Which occupied and virtual blocks of T1 and T2 matter: 8 electrons in 7 orbitals of the molecule CC(O)O

The molecule C₂H₆O₂ (SMILES CC(O)O, with its heavy atoms numbered from the left). Bond lengths in Å: C1–C2 1.52; C1–H6 1.09; C1–H7 1.08. We keep 8 electrons in 7 localized RHF/6-31G orbitals, and freeze the other 26. Filled in the mean field: 1 = σ(C1–C2), 2 = σ(C1–H6), 3 = σ(C1–H7), 4 = p(O4). Empty: 5 = σ*(C1–C2), 6 = σ*(C1–H6), 7 = σ*(C1–H7).

H = Σ h_pq E_pq + ½ Σ (pq|rs)(E_pq E_rs − δ_qr E_ps), where E_pq = a_p†a_q + b_p†b_q, and a and b annihilate up and down electrons. Our bounds are for this finite model, defined by these rounded integrals, with h_pq = h_qp, (pq|rs) = (qp|rs) = (rs|pq) and all others zero. Repulsion integrals under 15 were replaced by their mean field. All energies are in millihartree.
h11 = −3606, h22 = −3298, h33 = −3357, h44 = −2611, h55 = −2686, h66 = −2451, h77 = −2485, h12 = −142, h13 = −125, h14 = 7, h15 = −234, h16 = −49, h17 = −48, h23 = −140, h24 = 1, h25 = −64, h26 = −398, h27 = −24, h34 = −10, h35 = −63, h36 = −24, h37 = −345, h56 = 53, h57 = 52, h67 = 37
(11|11) = 699, (11|22) = 405, (11|33) = 405, (11|44) = 284, (11|55) = 629, (11|66) = 410, (11|77) = 408, (22|22) = 680, (22|33) = 409, (22|44) = 178, (22|55) = 413, (22|66) = 633, (22|77) = 415, (33|33) = 680, (33|44) = 208, (33|55) = 414, (33|66) = 417, (33|77) = 633, (44|44) = 753, (44|55) = 283, (44|66) = 183, (44|77) = 203, (55|55) = 615, (55|66) = 419, (55|77) = 418, (66|66) = 637, (66|77) = 423, (77|77) = 637
(12|12) = 17, (13|13) = 18, (15|15) = 154, (16|16) = 18, (17|17) = 18, (23|23) = 19, (25|25) = 21, (26|26) = 158, (27|27) = 21, (35|35) = 21, (36|36) = 21, (37|37) = 158, (56|56) = 21, (57|57) = 21, (67|67) = 21
(11|12) = 15, (11|15) = −17, (11|25) = 32, (11|26) = 93, (11|27) = −15, (11|35) = 32, (11|36) = −15, (11|37) = 93, (11|67) = −24, (22|12) = 23, (22|15) = 92, (22|16) = 25, (22|23) = 20, (22|36) = 27, (22|37) = 96, (22|57) = −23, (33|13) = 23, (33|15) = 92, (33|17) = 24, (33|23) = 20, (33|26) = 96, (33|27) = 27, (33|56) = −23, (44|15) = −43, (44|26) = 26, (55|25) = 24, (55|26) = 99, (55|35) = 23, (55|37) = 99, (55|67) = −19, (66|12) = 15, (66|15) = 98, (66|16) = 17, (66|36) = 20, (66|37) = 101, (66|57) = −18, (77|13) = 15, (77|15) = 98, (77|17) = 17, (77|26) = 101, (77|27) = 20, (77|37) = −16, (77|56) = −18
(12|16) = 16, (12|25) = 16, (12|56) = 15, (13|17) = 16, (13|35) = 16, (13|57) = 15, (15|26) = 40, (15|37) = 40, (16|56) = 18, (17|57) = 18, (23|27) = 17, (23|36) = 17, (23|67) = 16, (25|56) = 18, (26|37) = 41, (27|36) = 15, (27|67) = 18, (35|57) = 18, (36|67) = 18

We want the energy E of the lowest singlet to within 0.2, using only some blocks of the three-index conditions. A block takes each factor from one class of the mean field's orbitals: occupied (o), {1,2,3,4}; virtual (v), {5,6,7}. The variational 2-RDM (two-electron reduced density matrix) lower bound, or bootstrap, is a semidefinite program. Its unknowns are the one- and two-body moments (expectation values), and it minimizes ⟨H⟩ under conditions that the true state meets. The moments that it finds, the minimizer, need not be those of any state. They can be taken real, and averaged over spin rotations. We start with the sum rules ⟨N⟩ = 8, ⟨E_pq N⟩ = 8⟨E_pq⟩ and ⟨S²⟩ = 0, and with ⟨O†O⟩ ≥ 0 for every O that removes two electrons (the P condition), adds two (Q) or moves one (G). At each step we try further conditions, shortlist them, and from that list keep the cheapest that meets the target, or else the cheapest that gains at least two thirds as much as the best. A new block can be a matrix of its own, or share one with other blocks, which adds the entries between them. If it joins the last matrix that we kept, we count only the rise in cost.

For orbital 1, say, α1 = a1†a1, β1 = b1†b1, α1′ = 1 − α1, n1 = E11, m1 = 2 − n1, S1 is its spin, and z1 and d1 project on zero and double occupation. A configuration lists the number of electrons in each orbital. The upper bound comes from a truncated configuration-interaction (CI) trial state, here multireference CISD (up to two electrons moved from 2222000, 2202002 or 2022020), at −15533.871. Its main configurations, with their weights rounded down, are 2222000 97.3%, 2202002 0.79%, 2022020 0.79%, 0222200 0.67%, 2112011 0.11%, 1122110 0.10%. We build several such states with the help of full CI, which is affordable here, and pick one with a small error. Full CI also guides the search, by showing how much is left to gain. Numbers are computed in floating point unless they are called proved. Proved bounds are rounded outwards. Unproved energies and gains can be off by 1 in their last digit, as we round them so that they add up. Working uses the printed numbers, an expectation value given without working uses the unrounded moments, and a 0 may be a small number rounded.

Step 1. P, Q and G give −15536.734, which leaves a gap of 2.863. We show a few of the moments, rounded, in units of 10⁻⁴. We mostly pick ones that differ a lot from the trial state's, or that a test below depends on.
moment | meaning | trial state | minimizer
z3 | σ(C1–H7) empty | 83 | 95
m1n5 | holes in σ(C1–C2) times electrons in σ*(C1–C2) | 299 | 337
m2m3 | holes in σ(C1–H6) times holes in σ(C1–H7) | 16 | 65
n6n7 | electrons in σ*(C1–H6) times electrons in σ*(C1–H7) | 15 | 62
E73² | a pair from σ(C1–H7) to σ*(C1–H7) | −1795 | −1884
E75² | a pair from σ*(C1–C2) to σ*(C1–H7) | 28 | 75
E23E76 | electrons from σ(C1–H7) to σ(C1–H6) and from σ*(C1–H6) to σ*(C1–H7) | −123 | −161
Against the trial state, the minimizer changes the terms of H that move no electrons by +3.66. Among the others, it saves most on moving a pair from σ(C1–H7) to σ*(C1–H7) (−1.41), then a pair from σ(C1–H6) to σ*(C1–H6) (−1.41), then a pair from σ(C1–C2) to σ*(C1–C2) (−0.68).
With K = n5 + n6 + n7 electrons excited, ⟨K(K − 1)⟩/⟨K⟩ would be 1 for double excitations alone. It is 1.04 in the trial state and 1.51 in the minimizer, whose excitations come in larger bunches.

To find the numbered tests, we scan thousands of simple three-index inequalities at the minimizer, and pick a few that it breaks, favouring short ones with a large estimated gain.

Erdahl's T1 condition is ⟨O†O + OO†⟩ ≥ 0 for any sum O of products of three annihilators. The three-body terms cancel.
(1) This tests the amplitude for moving a pair from σ*(C1–C2) to σ*(C1–H6) with the T1 operators u = a1a5b5, v = a1a6b6 and w = a1a7b7, writing (u,v) for ⟨u†v + vu†⟩.
(u,u) = ⟨α1α5β5 + α1′α5′β5′⟩ = ⟨α1′ − α1′α5 − α1′β5 + α5β5⟩ = 89 − 88 − 80 + 82 = 3
(v,v) = ⟨α1α6β6 + α1′α6′β6′⟩ = ⟨α1′ − α1′α6 − α1′β6 + α6β6⟩ = 89 − 12 − 15 + 94 = 156
(w,w) = ⟨α1α7β7 + α1′α7′β7′⟩ = ⟨α1′ − α1′α7 − α1′β7 + α7β7⟩ = 89 − 12 − 15 + 94 = 156
(u,v) = ⟨a6†b6†b5a5⟩ = 37
(u,w) = ⟨a7†b7†b5a5⟩ = 37
(v,w) = ⟨a7†b7†b6a6⟩ = 15
For O = 7u − v − w, (O,O) = 49(3) + 156 + 156 − 14(37) − 14(37) + 2(15) = −547, which is impossible. The trial state gives 111.

T2 is like T1, but for products of a creator followed by two annihilators.
(2) This tests the amplitude for moving two electrons from σ(C1–H7) and σ*(C1–H6) to σ(C1–H6) and σ*(C1–H7) with the T2 operators u = b3†a3a7, v = b2†a3a6 and w = b3†a2a6.
(u,u) = ⟨α3β3′α7 + α3′β3α7′⟩ = ⟨α3′ − α3′β3′ − α3′α7 + β3′α7⟩ = 102 − 95 − 101 + 94 = 0
(v,v) = ⟨β2′α3α6 + β2α3′α6′⟩ = ⟨α3′ − β2′α3′ + β2′α6 − α3′α6⟩ = 102 − 18 + 94 − 15 = 163
(w,w) = ⟨α2β3′α6 + α2′β3α6′⟩ = ⟨α2′ − α2′β3′ − α2′α6 + β3′α6⟩ = 102 − 18 − 100 + 18 = 2
(u,v) = ⟨−a7†b2†b3a6⟩ = 34
(u,w) = ⟨a3†a7†a6a2⟩ = −1
(v,w) = ⟨−a3†b3†b2a2⟩ = −16
For O = 4u − v − w, (O,O) = 16(0) + 163 + 2 − 8(34) − 8(−1) + 2(−16) = −131, which is impossible. The trial state gives 48.

A condition's cost is its number of Lagrange multipliers: one for an equation or inequality, and r(r + 1)/2 for each spin block with r rows, which makes 3724 for P, Q and G. Its least eigenvalue is that of its matrix at the current minimizer, in the moments' units, with a row for each distinct product of operators. Its gain is the rise in the bound when we add it and solve again.
condition | cost | least eigenvalue | gain
T1 on ooo | 220 | 9745 | 0.000
T1 on oov | 1347 | −19 | 1.461
T1 on ovv | 744 | −19 | 1.464
T1 on vvv | 37 | 9745 | 0.000
T2 on o†oo | 2380 | −0.88 | 0.001
T2 on o†ov | 5832 | −17 | 1.609
T2 on o†vv | 744 | 9739 | 0.000
T2 on v†oo | 1347 | 9739 | 0.000
T2 on v†ov | 3294 | −17 | 1.561
T2 on v†vv | 423 | 0.04 | 0.000
We keep T1 on ovv, and the gap falls to 1.399.

Step 2. The unit is now 10⁻⁵.
moment | meaning | trial state | minimizer
z3 | σ(C1–H7) empty | 829 | 883
m1n5 | holes in σ(C1–C2) times electrons in σ*(C1–C2) | 2994 | 3274
m2n7 | holes in σ(C1–H6) times electrons in σ*(C1–H7) | 192 | 692
n6n7 | electrons in σ*(C1–H6) times electrons in σ*(C1–H7) | 150 | 663
E51² | a pair from σ(C1–C2) to σ*(C1–C2) | −16507 | −17076
⟨K(K − 1)⟩/⟨K⟩ is 1.42, against 1.04 in the trial state.

(3) This tests the amplitude for moving two electrons from σ(C1–H7) and σ*(C1–H6) to σ(C1–H6) and σ*(C1–H7) with the T2 operators u = b3†a3a7, v = b7†a3a7 and w = b2†a3a6.
(u,u) = ⟨α3β3′α7 + α3′β3α7′⟩ = ⟨α3′ − α3′β3′ − α3′α7 + β3′α7⟩ = 997 − 883 − 961 + 875 = 28
(v,v) = ⟨α3α7β7′ + α3′α7′β7⟩ = ⟨α7 − α3′α7 + α3′β7 − α7β7⟩ = 994 − 961 + 875 − 875 = 33
(w,w) = ⟨β2′α3α6 + β2α3′α6′⟩ = ⟨α3′ − β2′α3′ + β2′α6 − α3′α6⟩ = 997 − 174 + 870 − 158 = 1535
(u,v) = ⟨b7†b3α3′ − b7†b3α7⟩ = 26 − 44 = −18
(u,w) = ⟨−a7†b2†b3a6⟩ = 241
(v,w) = ⟨−a6†b7†b2a7⟩ = 12
For O = 7u + 3v − w, (O,O) = 49(28) + 9(33) + 1535 + 42(−18) − 14(241) − 6(12) = −998, which is impossible. The trial state gives 944.

(4) This tests the amplitude for moving a pair from σ(C1–C2) to σ(C1–H6) with the T1 operators u = a1b1a5, v = a2b2a5 and w = a3b3a5.
(u,u) = ⟨α1β1α5 + α1′β1′α5′⟩ = ⟨α5 + α1′β1′ − α1′α5 − β1′α5⟩ = 899 + 750 − 872 − 765 = 12
(v,v) = ⟨α2β2α5 + α2′β2′α5′⟩ = ⟨α5 + α2′β2′ − α2′α5 − β2′α5⟩ = 899 + 879 − 117 − 129 = 1532
(w,w) = ⟨α3β3α5 + α3′β3′α5′⟩ = ⟨α5 + α3′β3′ − α3′α5 − β3′α5⟩ = 899 + 883 − 121 − 131 = 1530
(u,v) = ⟨a2†b2†b1a1⟩ = 183
(u,w) = ⟨a3†b3†b1a1⟩ = 180
(v,w) = ⟨a3†b3†b2a2⟩ = 159
For O = 10u − v − w, (O,O) = 100(12) + 1532 + 1530 − 20(183) − 20(180) + 2(159) = −2680, which is impossible. The trial state gives 497.

From here on we list a block on its own only if its least eigenvalue is negative, and among the six lowest for single blocks. We try only a few shared matrices: up to five that add a block to the last matrix that we kept and, from step 3, up to two that pair new blocks of the other type, T1 or T2. Where there are more to choose from, we compare their least eigenvalues, and favour low ones. We solve with 12 conditions, and list 6.
condition | cost | least eigenvalue | gain
T1 on oov | 1347 | −55 | 0.210
T2 on o†ov | 5832 | −55 | 0.321
T2 on v†ov | 3294 | −33 | 0.302
T1 on ovv and ooo in one matrix | 988 | −35 | 0.338
T1 on ovv and oov in one matrix | 3291 | −109 | 0.581
T1 on ovv and vvv in one matrix | 337 | −4.7 | 0.023
We keep T1 on ovv and oov in one matrix, and the gap falls to 0.818.

Step 3.
moment | meaning | trial state | minimizer
d7 | σ*(C1–H7) doubly occupied | 836 | 854
m2m3 | holes in σ(C1–H6) times holes in σ(C1–H7) | 164 | 381
n6n7 | electrons in σ*(C1–H6) times electrons in σ*(C1–H7) | 150 | 351
E23E76 | electrons from σ(C1–H7) to σ(C1–H6) and from σ*(C1–H6) to σ*(C1–H7) | −1230 | −1393
E62E73 | electrons from σ(C1–H6) to σ*(C1–H6) and from σ(C1–H7) to σ*(C1–H7) | −5181 | −6066
⟨K(K − 1)⟩/⟨K⟩ is 1.20, against 1.04 in the trial state.

(5) This tests the amplitude for moving two electrons from σ(C1–H7) and σ*(C1–H6) to σ(C1–H6) and σ*(C1–H7) with the T2 operators u = b7†a3a7, v = b5†a3a5 and w = b6†a2a7.
(u,u) = ⟨α3α7β7′ + α3′α7′β7⟩ = ⟨α7 − α3′α7 + α3′β7 − α7β7⟩ = 975 − 947 + 861 − 854 = 35
(v,v) = ⟨α3α5β5′ + α3′α5′β5⟩ = ⟨α5 − α3′α5 + α3′β5 − α5β5⟩ = 868 − 79 + 92 − 759 = 122
(w,w) = ⟨α2β6′α7 + α2′β6α7′⟩ = ⟨α7 + α2′β6 − α2′α7 − β6α7⟩ = 975 + 858 − 82 − 119 = 1632
(u,v) = ⟨−a5†b7†b5a7⟩ = −16
(u,w) = ⟨−a2†b7†b6a3⟩ = 245
(v,w) = 0
For O = 7u + v − w, (O,O) = 49(35) + 122 + 1632 + 14(−16) − 14(245) − 2(0) = −185, which is impossible. The trial state gives 152.

We solve with 12 conditions, and list 6.
condition | cost | least eigenvalue | gain
T2 on o†ov | 5832 | −23 | 0.093
T2 on v†ov | 3294 | −23 | 0.129
T1 on ovv, oov and ooo in one matrix | 2020 | −19 | 0.231
T1 on ovv, oov and vvv in one matrix | 739 | −20 | 0.180
T2 on o†ov and v†vv in one matrix | 9279 | −35 | 0.230
T2 on o†ov and v†ov in one matrix | 17766 | −33 | 0.269
We keep T1 on ovv, oov and vvv in one matrix, and the gap falls to 0.638.

Step 4. The unit is now 10⁻⁴.
moment | meaning | trial state | minimizer
m2m3 | holes in σ(C1–H6) times holes in σ(C1–H7) | 16 | 33
m2n7 | holes in σ(C1–H6) times electrons in σ*(C1–H7) | 19 | 33
m3n6 | holes in σ(C1–H7) times electrons in σ*(C1–H6) | 19 | 33
E51² | a pair from σ(C1–C2) to σ*(C1–C2) | −1651 | −1680
E62E73 | electrons from σ(C1–H6) to σ*(C1–H6) and from σ(C1–H7) to σ*(C1–H7) | −518 | −598
Against the trial state, the minimizer changes the terms of H that move no electrons by +1.39. Among the others, it saves most on moving two electrons from σ(C1–H6) and σ(C1–H7) to σ*(C1–H6) and σ*(C1–H7) (−0.62), then a pair from σ(C1–C2) to σ*(C1–C2) (−0.45).

We solve with 10 conditions, and list 5.
condition | cost | least eigenvalue | gain
T2 on o†ov | 5832 | −1.3 | 0.038
T2 on v†ov | 3294 | −1.4 | 0.051
T1 on ovv, oov, vvv and ooo in one matrix | 2184 | −1.1 | 0.101
T2 on o†ov and v†ov in one matrix | 17766 | −2.3 | 0.146
T2 on o†ov and v†vv in one matrix | 9279 | −2.0 | 0.102
We keep T1 on ovv, oov, vvv and ooo in one matrix, and the gap falls to 0.537.

Step 5. The unit is now 10⁻⁵.
moment | meaning | trial state | minimizer
d5 | σ*(C1–C2) doubly occupied | 716 | 747
m2m3 | holes in σ(C1–H6) times holes in σ(C1–H7) | 164 | 294
n6n7 | electrons in σ*(C1–H6) times electrons in σ*(C1–H7) | 150 | 263
S2·S5 | spin correlation of σ(C1–H6) and σ*(C1–C2) | 10 | 16
E62E73 | electrons from σ(C1–H6) to σ*(C1–H6) and from σ(C1–H7) to σ*(C1–H7) | −5181 | −5939

(6) This tests the spins and occupations of σ(C1–C2), σ(C1–H6) and σ*(C1–C2) with the T2 operators u = b5†a1a5, v = b2†a1a2 and w = b3†a1a3.
(u,u) = ⟨α1α5β5′ + α1′α5′β5⟩ = ⟨α5 − α1′α5 + α1′β5 − α5β5⟩ = 853 − 826 + 721 − 747 = 1
(v,v) = ⟨α1α2β2′ + α1′α2′β2⟩ = ⟨β2′ + α1′α2′ − α1′β2′ − α2′β2′⟩ = 965 + 36 − 54 − 835 = 112
(w,w) = ⟨α1α3β3′ + α1′α3′β3⟩ = ⟨β3′ + α1′α3′ − α1′β3′ − α3′β3′⟩ = 968 + 38 − 54 − 839 = 113
(u,v) = ⟨−a2†b5†b2a5⟩ = 11
(u,w) = ⟨−a3†b5†b3a5⟩ = 11
(v,w) = ⟨−a2†b3†b2a3⟩ = −64
For O = 6u − v − w, (O,O) = 36(1) + 112 + 113 − 12(11) − 12(11) + 2(−64) = −131, which is impossible. The trial state gives 63.

We solve with 8 conditions, and list 4.
condition | cost | least eigenvalue | gain
T2 on o†ov | 5832 | −9.1 | 0.020
T2 on v†ov | 3294 | −12 | 0.058
T2 on o†ov and v†ov in one matrix | 17766 | −21 | 0.114
T2 on v†ov and v†vv in one matrix | 5985 | −17 | 0.074
We keep T2 on o†ov and v†ov in one matrix, and the gap falls to 0.423.

Step 6. The unit is now 10⁻⁴.
moment | meaning | trial state | minimizer
m1 | holes in σ(C1–C2) | 163 | 168
n5 | electrons in σ*(C1–C2) | 165 | 170
m1n5 | holes in σ(C1–C2) times electrons in σ*(C1–C2) | 299 | 307
E51² | a pair from σ(C1–C2) to σ*(C1–C2) | −1651 | −1673
E62E73 | electrons from σ(C1–H6) to σ*(C1–H6) and from σ(C1–H7) to σ*(C1–H7) | −518 | −565

We solve with 8 conditions, and list 4.
condition | cost | least eigenvalue | gain
T2 on o†ov, v†ov and o†oo in one matrix | 15148 | −1.1 | 0.066
T2 on o†ov, v†ov and o†vv in one matrix | 7800 | −1.2 | 0.044
T2 on o†ov, v†ov and v†oo in one matrix | 10923 | −1.7 | 0.082
T2 on o†ov, v†ov and v†vv in one matrix | 5715 | −0.95 | 0.049
We keep T2 on o†ov, v†ov and v†oo in one matrix, and the gap falls to 0.341.

Step 7.
moment | meaning | trial state | minimizer
m1 | holes in σ(C1–C2) | 163 | 166
n5 | electrons in σ*(C1–C2) | 165 | 168
S3·S7 | spin correlation of σ(C1–H7) and σ*(C1–H7) | −12 | −13
E51² | a pair from σ(C1–C2) to σ*(C1–C2) | −1651 | −1665
E62E73 | electrons from σ(C1–H6) to σ*(C1–H6) and from σ(C1–H7) to σ*(C1–H7) | −518 | −568
Against the trial state, the minimizer changes the terms of H that move no electrons by +0.71. Among the others, it saves most on moving two electrons from σ(C1–H6) and σ(C1–H7) to σ*(C1–H6) and σ*(C1–H7) (−0.35), then a pair from σ(C1–C2) to σ*(C1–C2) (−0.22), then two electrons from σ(C1–C2) and σ(C1–H7) to σ*(C1–C2) and σ*(C1–H7) (−0.16).

We solve with 6 conditions, and list 3.
condition | cost | least eigenvalue | gain
T2 on o†ov, v†ov, v†oo and o†oo in one matrix | 18652 | −0.67 | 0.036
T2 on o†ov, v†ov, v†oo and o†vv in one matrix | 9744 | −0.19 | 0.024
T2 on o†ov, v†ov, v†oo and v†vv in one matrix | 7173 | −0.80 | 0.136
We keep T2 on o†ov, v†ov, v†oo and v†vv in one matrix, and the gap falls to 0.205.

We stop here, at our limit of seven steps.

T2′ extends T2 by letting each of its two squares add its own single annihilators, on any of the same orbitals, to O.
These seven additions cost 42820, and fall short of the target. Leaving out each matrix in turn would lose 0.015 and 0.332. For comparison, P, Q and G would leave 0.537 with all of T1 at a cost of 6958, or 0.114 with all of T2′ at a cost of 74781.

For the conditions that we kept, the Lagrange multipliers write H as a constant plus terms with nonnegative expectation values (a sum-of-squares certificate, too long to print). Rounding them and the trial state, checking in exact arithmetic and rounding the result outwards proves −15534.077 ≤ E ≤ −15533.871.
Evaluating the certificate in the trial state shows where the remaining gap is, rounded so as to add up: 0.003 in Q, 0.063 in G, 0.011 in T1 on ovv, oov, vvv and ooo in one matrix and 0.128 in T2 on o†ov, v†ov, v†oo and v†vv in one matrix. The other condition has under 0.001. Full CI gives −15533.952, so 0.081 of the gap is the trial state's own error.